Ground-state energy of a 2:1:1 mixture of point ions with Z = 3, 6 and 20 in 2 dimensions

Classical point ions of the species P, Q and R, with charges Z = 3, 6 and 20, fill a plane in the proportions 2:1:1. The pair energy is Z_i Z_j/r. A rigid background of charge density −1 neutralizes them, so a formula unit takes the area 32. Bound E₀, the infimum of the energy per formula unit P₂QR over all periodic arrangements, with any cell.

Bounds are rounded outwards (lower ones down, upper ones up). Gaps and other differences come from the printed bounds.

Write 1/r = ∫ exp(−τr²) dτ/√(πτ). Each Gaussian is nonnegative and so is its transform, so it contributes at least the larger of 0 and ½[32π/τ − 454], from the mean density and ΣZ² = 454, before the background removes the first term. They cross at τ = (16/227)π. Integrating gives Onsager's smearing bound, E₀ ≥ −2 × 454 × √(16/227) ≥ −241.1.

Neutral crystals can coexist as thick slabs, and their energies add. The table gives Ewald energies per particle. It has the pure crystals and the best compounds tried (overall or for this composition), whose free parameters are tuned within a range.
formula | structure type | if unmixed | change | value, at most
P | triangular | – | – | −10.18713
Q | triangular | – | – | −28.81357
R | triangular | – | – | −175.35386
PR | checkerboard | −92.77050 | −0.49 | −93.26190
P₂R | double rows (b/a = 2.33) | −65.24271 | −0.51 | −65.74780
P₂R | centred honeycomb | −65.24271 | −0.43 | −65.67511
Q₂R | double rows (b/a = 2.69) | −77.66033 | −0.39 | −78.05338
P₄R | squares in squares | −43.22048 | −0.42 | −43.64249
Q₄R | squares in squares | −58.12163 | −0.29 | −58.41198
P₆R | triangles in triangles | −33.78238 | −0.38 | −34.16448
The lowest combination with the right composition is (1/2) P₂R + (1/4) P₄R + (1/4) Q₄R, with E ≤ −226.189. Here P₂R is c2mm with a = 4.724 and b/a = 2.33, P at (0, 0.289), R at (0, 0). Here P₄R is p4mm with a = 5.657, R at (0, 0), P at (0.253, 1/2). Here Q₄R is p4mm with a = 6.633, R at (0, 0), Q at (0.221, 1/2).

More generally, replace each pair energy by a smooth h_ij(r) that is no larger. If the matrix of Fourier transforms ĥ_ij(k) is positive semidefinite, the sum of h over all pairs and self-pairs is a sum of squares over k, so keeping k = 0 alone gives E₀ ≥ [Σ n_i n_j ∫(h_ij − v_ij)/32 − Σ n_i h_ii(0)]/2, where n = 2, 1, 1 and v_ij is the true pair energy. A semidefinite program takes h_ij as a Gaussian-smoothed pair energy plus a polynomial in r² times a Gaussian, and interval arithmetic verifies it. Its dual is the relaxed optimum, a set of neighbour shells (uncertified, and counted only above 0.02 neighbours) that no crystal need have. The table has the nearest shell of the pairs with R. Gaps are relative to the size of the upper bound.
method | R around P | R around Q | R around R | lower bound | gap | seconds (per Gaussian width)
Gaussians | – | – | – | −241.1 | 6.6% | –
degree 3 | 2.38 at 3.41 | 3.74 at 3.91 | 9.18 at 5.70 | −227.149 | 0.42% | 1.8
degree 7 | 2.69 at 3.32 | 3.18 at 3.74 | 1.24 at 4.96 | −226.613 | 0.19% | 1.8
degree 15 | 2.59 at 3.30 | 3.2 at 3.71 | 0.76 at 4.86 | −226.568 | 0.17% | 2.9
degree 25 | 2.59 at 3.30 | 3.19 at 3.71 | 0.77 at 4.85 | −226.566 | 0.17% | 6.6
So −226.566 ≤ E₀ ≤ −226.189. For comparison, P₂R has 2 P around P at 2.51, 1 R around P at 3.18 and 2 R around R at 4.72; P₄R has 2 P around P at 1.98, 2 R around P at 3.17 and 4 R around R at 5.66; Q₄R has 2 Q around Q at 2.62, 2 R around Q at 3.63 and 4 R around R at 6.63.

Do the species mix? For one species with Z = 1 at density 1, the same method proves an energy ε of at least −1.9605158 per particle. By scaling, a fully separated state, whatever its crystals, has E ≥ Σ n Z^(3/2) ε ≥ −224.542, and the pure crystals above give E ≤ −224.541. The combination above is lower, so mixing saves between 1.647 and 2.025 per formula unit.